Ising network of six spins with a mode that stretches two bonds

With Pauli matrices X, Y, Z, and no cut-off on the quanta, whose energy is the unit,
H = h + a†a + gV(a + a†), g = 1,
h = X₁ + X₂ + X₃ + X₄ + X₅ + X₆ − 0.5(Z₁Z₂ + Z₂Z₃ + Z₂Z₄ + Z₂Z₅ + Z₂Z₆ + Z₃Z₄ + Z₃Z₆ + Z₄Z₅ + Z₄Z₆ + Z₅Z₆),
V = Z₂Z₄ + Z₃Z₆.
Enclose the lowest energy E.

Bounds are rounded outwards (lower ones down, upper ones up). Gaps come from the printed numbers.

h has the lowest level −7.186. With |A|² = A†A, dropping |a + gV|² leaves h − V² ≥ −10.542, where
V² = 2 + 2Z₂Z₃Z₄Z₆.
The bound ignores the commutators
C = [h, V] = −2i(Y₂Z₄ + Z₂Y₄ + Y₃Z₆ + Z₃Y₆),
D = [V, C] = −4(X₂ + X₃ + X₄ + X₆),
C†C = 16 + 8(X₂X₄ + X₃X₆) + 8(Y₂Y₃Z₄Z₆ + Y₂Z₃Z₄Y₆ + Z₂Y₃Y₄Z₆ + Z₂Z₃Y₄Y₆).

Eigenstates have ⟨[H, Va]⟩ = ⟨(C − V)a − gV²⟩ = 0. Adding cg times this and its adjoint turns the square into |a + g(1 − c)V − gcC|², and leaves h − g²[(1 + c²)V² − c(1 − c)D + c²C†C]. Its lowest level, a lower bound on E for any c, is at least −10.444 at c = 0.02, −10.407 at 0.03, −10.357 at 0.05, −10.362 at 0.1 and −10.565 at 0.15 (near the best of eleven values tried, 20 ms in all). For c = 0.05 the operator is
h − 1.0025V² + 0.0475D − 0.0025C†C = −2.045 + X₁ + X₅ + 0.81(X₂ + X₃ + X₄ + X₆) − 0.5(Z₁Z₂ + Z₂Z₃ + Z₂Z₄ + Z₂Z₅ + Z₂Z₆ + Z₃Z₄ + Z₃Z₆ + Z₄Z₅ + Z₄Z₆ + Z₅Z₆) − 0.02(X₂X₄ + X₃X₆) − 0.02(Y₂Y₃Z₄Z₆ + Y₂Z₃Z₄Y₆ + Z₂Y₃Y₄Z₆ + Z₂Z₃Y₄Y₆) − 2.005Z₂Z₃Z₄Z₆.

The adiabatic bound works with the coordinate q = (a + a†)/2 instead. The zero-point energy of an oscillator of frequency κ gives a†a ≥ (1 − κ²)q² − (1 − κ)/2, and what is left can be minimized at each q. The lowest level of h + 2qV is concave in q, so it lies above its chords, and its slope is at most 4 in size. At q = −2.4, −2, …, 2.4 it is at least −15.835, −14.28, −12.741, −11.225, −9.753, −8.366, −7.187, −6.553, −6.816, −7.711, −8.907, −10.253, −11.68. With κ = 0.05 the worst piece is −6.585 + 3.8475q + 0.9975q² − 0.475, at q ≈ −1.929, so E ≥ −10.771. A finer and wider grid gives −10.769 at κ = 0.05, and a coherent state at q = −1.9 gives E ≤ −10.283.

Ritz gives −8.284 with 1 quantum, −8.993 with 2, −9.777 with 4, −10.251 with 8 and −10.2970607 with 16. From below, E ≥ x if every 64×64 pivot Fₙ = h + n − x − (n + 1)g²VFₙ₊₁⁻¹V is positive, where a completed square shows Fₙ ≥ n/2 for large n. With that and Ritz at 35 quanta, E is in [−10.2970668, −10.2970667] (0.1 s). Relative to the shift from h's level (≈ 3.11) the gaps are 7.9% (square), 1.9% (commutator) and 15% (adiabatic).

uncertified means | h | V² | D | C†C
lowest level at c = 0 | −6.89 | 3.65 | 5.72 | 16.65
at c = 0.05 | −6.72 | 3.78 | 4.23 | 16.75
Ritz state, with ⟨a†a⟩ ≈ 3.7 | −6.57 | 3.85 | 3.21 | 18.14

As g varies, with the lower bounds on the left:
g | square | commutator (c) | adiabatic (κ) | E | coherent state
0.25 | −7.370 | −7.326 (0.15) | −7.557 (0.65) | [−7.309, −7.308] | −7.291
0.5 | −7.949 | −7.813 (0.15) | −8.145 (0.3) | [−7.760, −7.759] | −7.725
0.75 | −8.987 | −8.781 (0.1) | −9.176 (0.15) | [−8.730, −8.729] | −8.706
1 | −10.542 | −10.357 (0.05) | −10.769 (0.05) | [−10.298, −10.297] | −10.283
1.5 | −15.279 | −15.144 (0.05) | −15.608 (0.05) | [−15.115, −15.114] | −15.110
2 | −22.143 | −22.053 (0.02) | −22.535 (0) | [−22.037, −22.036] | −22.034